A particle in a polyomino of 13 squares

· · A B C D E ·
· · F · G · H I
J K L · · · M ·

A to M are unit squares. Bound the lowest eigenvalue λ of the continuum −∇² in the lettered region, with ψ = 0 on its walls. Where is the coarse lower bound's slack?

Bounds are rounded outwards (lower ones down, upper ones up). Gaps come from the printed bounds.

Enlarging the region lowers λ, so the enclosing 8×3 box gives λ ≥ π²(1/64 + 1/9) ≥ 1.250. Rounding it into a disc of the same area 13 also lowers it (Faber–Krahn), so λ ≥ 2.4048²π/13 ≥ 1.397. Along a wall-to-wall chord of length ℓ, the kinetic energy is at least π²/ℓ² per unit probability. Summed over the axis-parallel chords through a point, 1/ℓ² is 1/25 + 1/9 = 34/225 in A and E; 1/9 + 1/9 = 2/9 in L; 1/25 + 1/4 = 29/100 in C; 1/9 + 1/4 = 13/36 in H; 1/25 + 1 = 26/25 in B and D; 1/9 + 1 = 10/9 in F, J, K and M; and no less in G and I. So λ ≥ 34π²/225 ≥ 1.491.

The inscribed 5×1 rectangle ABCDE gives λ ≤ 26π²/25 ≤ 10.27. A better trial state mixes the normalized ground states of four rectangles, each extended by zero: u₁ on ABCDE (5×1, level 10.27), u₂ on EHM (1×3, level 10.97), u₃ on CG (1×2, level 12.34) and u₄ on HI (2×1, level 12.34). Where they overlap, (∫uᵢuⱼ, ∫∇uᵢ·∇uⱼ) is (0.0624, 0.0931) for u₁u₂; (0.338, 0.970) for u₁u₃; (0.429, 1.54) for u₂u₄. These are rounded to the safe side, and ψ = 5u₁ + 3u₂ + 3u₃ + 2u₄ has ∫ψ² ≥ 64.16 and ∫|∇ψ|² ≤ 566.273, so λ ≤ 8.826.

Hersch's method gives each shared edge its own number p, and adds p∫ψ² over that edge to the energy on one side and −p∫ψ² on the other, which changes nothing in total. Each square then separates into intervals with these Robin coefficients at their ends (∞ at walls), and λ is at least the lowest square's level. The table gives each interval's two coefficients and its ground state, with rounded constants and coordinates measured within the square, and adds up the exact levels, each rounded down.

square | x ends: ground state | y ends: ground state | level ≥
A | (∞, −0.3): sin(1.35x) | (1.7, ∞): sin(2.22(1−y)) | 1.82 + 4.94 = 6.76
B | (0.3, −1.7): cosh(1.77x + 0.17) | (∞, ∞): sin(πy) | −3.14 + 9.86 = 6.72
C | (1.7, 0.4): cos(1.25x − 0.94) | (1.9, ∞): sin(2.27(1−y)) | 1.55 + 5.14 = 6.69
D | (−0.4, −1.6): cosh(1.76x − 0.23) | (∞, ∞): sin(πy) | −3.10 + 9.86 = 6.76
E | (1.6, ∞): sin(2.20(1−x)) | (−0.3, ∞): sin(1.35(1−y)) | 4.83 + 1.82 = 6.65
F | (∞, ∞): sin(πx) | (0.4, −1.7): cosh(1.76y + 0.23) | 9.86 − 3.12 = 6.74
G | (∞, ∞): sin(πx) | (∞, −1.9): sinh(1.80y) | 9.86 − 3.24 = 6.62
H | (∞, 1.9): sin(2.27x) | (1.9, 0.3): sin(1.23y + 0.58) | 5.14 + 1.52 = 6.66
I | (−1.9, ∞): sinh(1.80(1−x)) | (∞, ∞): sin(πy) | −3.24 + 9.86 = 6.62
J | (∞, −1.9): sinh(1.80x) | (∞, ∞): sin(πy) | −3.24 + 9.86 = 6.62
K | (1.9, −1.8): sinh(1.80x + 1.8) | (∞, ∞): sin(πy) | −3.24 + 9.86 = 6.62
L | (1.8, ∞): sin(2.25(1−x)) | (∞, −0.4): sin(1.26y) | 5.04 + 1.59 = 6.63
M | (∞, ∞): sin(πx) | (∞, −1.9): sinh(1.80y) | 9.86 − 3.24 = 6.62

Hence λ ≥ 6.62, set by G, I, J, K and M. Subdividing tightens this. Each row below uses the optimal p on its grid for the lower bound, and Rayleigh–Ritz with piecewise biquadratic functions for the upper one. Graded parts grow as 1:3:5:… from both ends.

parts per side | numbers p | functions | lower | upper | gap/upper | time
1 | 12 | 25 | 6.67 | 7.94 | 16% | 8 ms
2 equal | 76 | 153 | 7.02 | 7.82 | 10% | 20 ms
4 equal | 360 | 721 | 7.35 | 7.74 | 5.0% | 40 ms
8 equal | 1552 | 3105 | 7.54 | 7.72 | 2.3% | 0.1 s
8 graded | 1552 | 3105 | 7.614 | 7.697 | 1.1% | 0.1 s
16 graded | 6432 | 12865 | 7.669 | 7.694 | 0.32% | 0.5 s

The certificate's 6.62 closes 83% of the gap between the chords' 1.491 and the upper bound 7.694.

With undivided squares, the best p makes all 13 levels equal, and their Lagrange multipliers act as probabilities. On the best trial state the 13 inequalities have a total slack of 7.694 − 6.67 ≈ 1.0. The shares, uncertified, are:

square | multiplier | trial probability | slack
H | 46.4% | 44.7% | 44.3%
E | 24.5% | 20.0% | 31.9%
C | 3.8% | 10.3% | 9.3%
I | 10.6% | 8.3% | 3.8%
D | 9.0% | 7.9% | 6.2%
M | 4.2% | 4.8% | 2.5%
G | 0.9% | 2.0% | 0.9%
B | 0.5% | 1.7% | 0.7%
the other five together | 0.1% | 0.3% | 0.4%